Closed-form bounds for a C₂₃H₁₅ radical with five hexagons in the Hubbard model

The molecule is C₂₃H₁₅, with the SMILES [CH2]c1cc2ccc3cc(-c4ccccc4)cc4ccc(c1)c2c34. Its 23 carbons, numbered in that order, have one π orbital each, and the 27 bonds are 1–2–…–15, 16–17–18–19–20–21, 22–23, 2–21, 4–22, 7–23, 9–16, 10–15, 17–23 and 20–22. The Hamiltonian is H = −t Σ hᵢⱼ + U Σ nᵢ↑nᵢ↓, where hᵢⱼ = Σσ (c†ᵢσ cⱼσ + h.c.) hops along a bond. Here t = 1 and U = 6, so energies are in units of t.

We bracket E₀, the lowest energy of this finite lattice model with 23 π electrons, from the bond graph and its spectrum. Working figures are rounded, while bounds come from interval arithmetic.

Bounds are rounded outwards (lower ones down, upper ones up), and working figures to the nearest. Gaps and percentages come from the printed bounds.

The graph is bipartite, with the 12 atoms 1, 3, 5, 7, 9, 11, 13, 15, 17, 19, 21 and 22 on one sublattice and 11 on the other, so by Lieb's theorem the ground state has spin 1/2. Its adjacency matrix A has one zero eigenvalue, and the others are ±x, where y = x² solves y¹¹ − 27y¹⁰ + 311y⁹ − … − 255 = 0. So x = 2.55943, 2.23607, 1.97722, 1.80194, 1.57844, 1.24698, 1.23446, 1 (twice), 0.72423 and 0.44504. Dropping the repulsion gives E₀ ≥ −2Σx ≥ −31.608.

At half filling the repulsion equals 3Σ(nᵢ − 1)². Give each atom all of its repulsion and half of each hop. Its d neighbours act as one orbital with hopping √d/2, so that star's lowest energy is 1.5 − √(2.25 + d). With one of degree 1, 13 of degree 2 and nine of degree 3, E₀ ≥ −0.3028 − 13×0.5616 − 9×0.7913 = −14.7253.

Langer and Mattis's bound splits H − 34.5 by spin, into two copies of Tσ + 1.5Σsᵢ(nᵢσ − ½), where Tσ is one spin's hopping and sᵢ = 2nᵢ,−σ − 1 = ±1 is conserved. With s the diagonal matrix of those signs, each is at least −½tr√(A² + 2.25 − 1.5(As + sA)). Changing sign on one sublattice reverses only the last term, so by concavity it can be dropped:
E₀ ≥ 34.5 − tr√(A² + 2.25) ≈ 34.5 − 2(2.9666 + 2.6926 + 2.4818 + 2.3446 + 2.1775 + 1.9506 + 1.9427 + 2×1.8028 + 1.6657 + 1.5646) − 1.5 = −13.7846, and the certified bound is E₀ ≥ −13.785.

Counting closed walks avoids the eigenvalues. From tr A² = 54, Jensen's inequality gives E₀ ≥ 34.5 − 23√(54/23 + 2.25) ≥ −14.818. The graph has 27 bonds, 40 two-bond paths, 58 three-bond paths, nine three-armed stars and five 6-cycles, so tr A⁴ = 2×27 + 4×40 = 214 and tr A⁶ = 2×27 + 12×40 + 6×58 + 12×9 + 12×5 = 1050. The Gauss rule with these moments of y = x² has nodes at the roots of 1003y² − 6297y + 5452, 1.0371 and 5.2410, with weights 15.8291 and 7.1709. It can only overestimate √(y + 2.25), whose fourth derivative is negative, so E₀ ≥ −13.826, which recovers 96% of the 1.033 that Jensen lost.

For upper bounds, let the two spins fill the negative levels of −A with opposite staggered potentials ±Δ. At Δ = 2.6, with ω = √(x² + Δ²), each eigenvalue ±x contributes −x²/ω to the hopping energy and Δ/ω to the total staggered moment.

x | eigenvalues | ω | x²/ω | Δ/ω
2.55943 | 2 | 3.64838 | 1.79550 | 0.71265
2.23607 | 2 | 3.42929 | 1.45803 | 0.75817
1.97722 | 2 | 3.26640 | 1.19685 | 0.79598
1.80194 | 2 | 3.16338 | 1.02643 | 0.82191
1.57844 | 2 | 3.04162 | 0.81913 | 0.85481
1.24698 | 2 | 2.88357 | 0.53925 | 0.90166
1.23446 | 2 | 2.87818 | 0.52946 | 0.90335
1.00000 | 4 | 2.78568 | 0.35898 | 0.93334
0.72423 | 2 | 2.69898 | 0.19434 | 0.96333
0.44504 | 2 | 2.63781 | 0.07509 | 0.98567
0.00000 | 1 | 2.60000 | 0.00000 | 1.00000

The hopping energy is −16.70408, and the moment per atom is m = 0.875149. Each atom's double occupancy is (1 − mᵢ²)/4, and uneven moments only lower the total, so this spin-density wave's repulsion is at most 34.5(1 − m²) ≈ 8.07694, and E₀ ≤ −8.627. A self-consistent unrestricted determinant reaches −8.652, with |n↑ − n↓| = 0.95 (1), 0.89 (3, 5, 6, 8, 11, 12, 13, 14, 15, 16, 18, 19, 21), 0.85 (22, 23) and 0.84 (2, 4, 7, 9, 10, 17, 20) on the atoms in brackets.

A product of singlets puts the six-electron ground state on the hexagons {2, 3, 4, 20, 21, 22}, {7, 8, 9, 16, 17, 23} and {10, 11, 12, 13, 14, 15} (at most −2.6485 each) and the two-electron one on 5–6 and 18–19 (3 − √13 = −0.6056 each), and leaves one electron on atom 1. The other seven bonds average to zero, so E₀ ≤ −9.156.

With the product of singlets, −13.785 ≤ E₀ ≤ −9.156, a gap of 51% of that state's binding energy from separate atoms. Redoing the closed-form constructions at other U gives:

U | E₀ ≥ | ≤ spin-density wave | ≤ product of singlets | gap to the best of these
0.5 | −29.010 | −28.738 | −25.356 | 0.95%
1 | −26.703 | −25.875 | −22.926 | 3.2%
2 | −22.851 | −20.232 | −18.700 | 13%
4 | −17.375 | −12.347 | −12.662 | 37%
8 | −11.312 | −6.587 | −7.088 | 60%
16 | −6.386 | −3.353 | −3.673 | 74%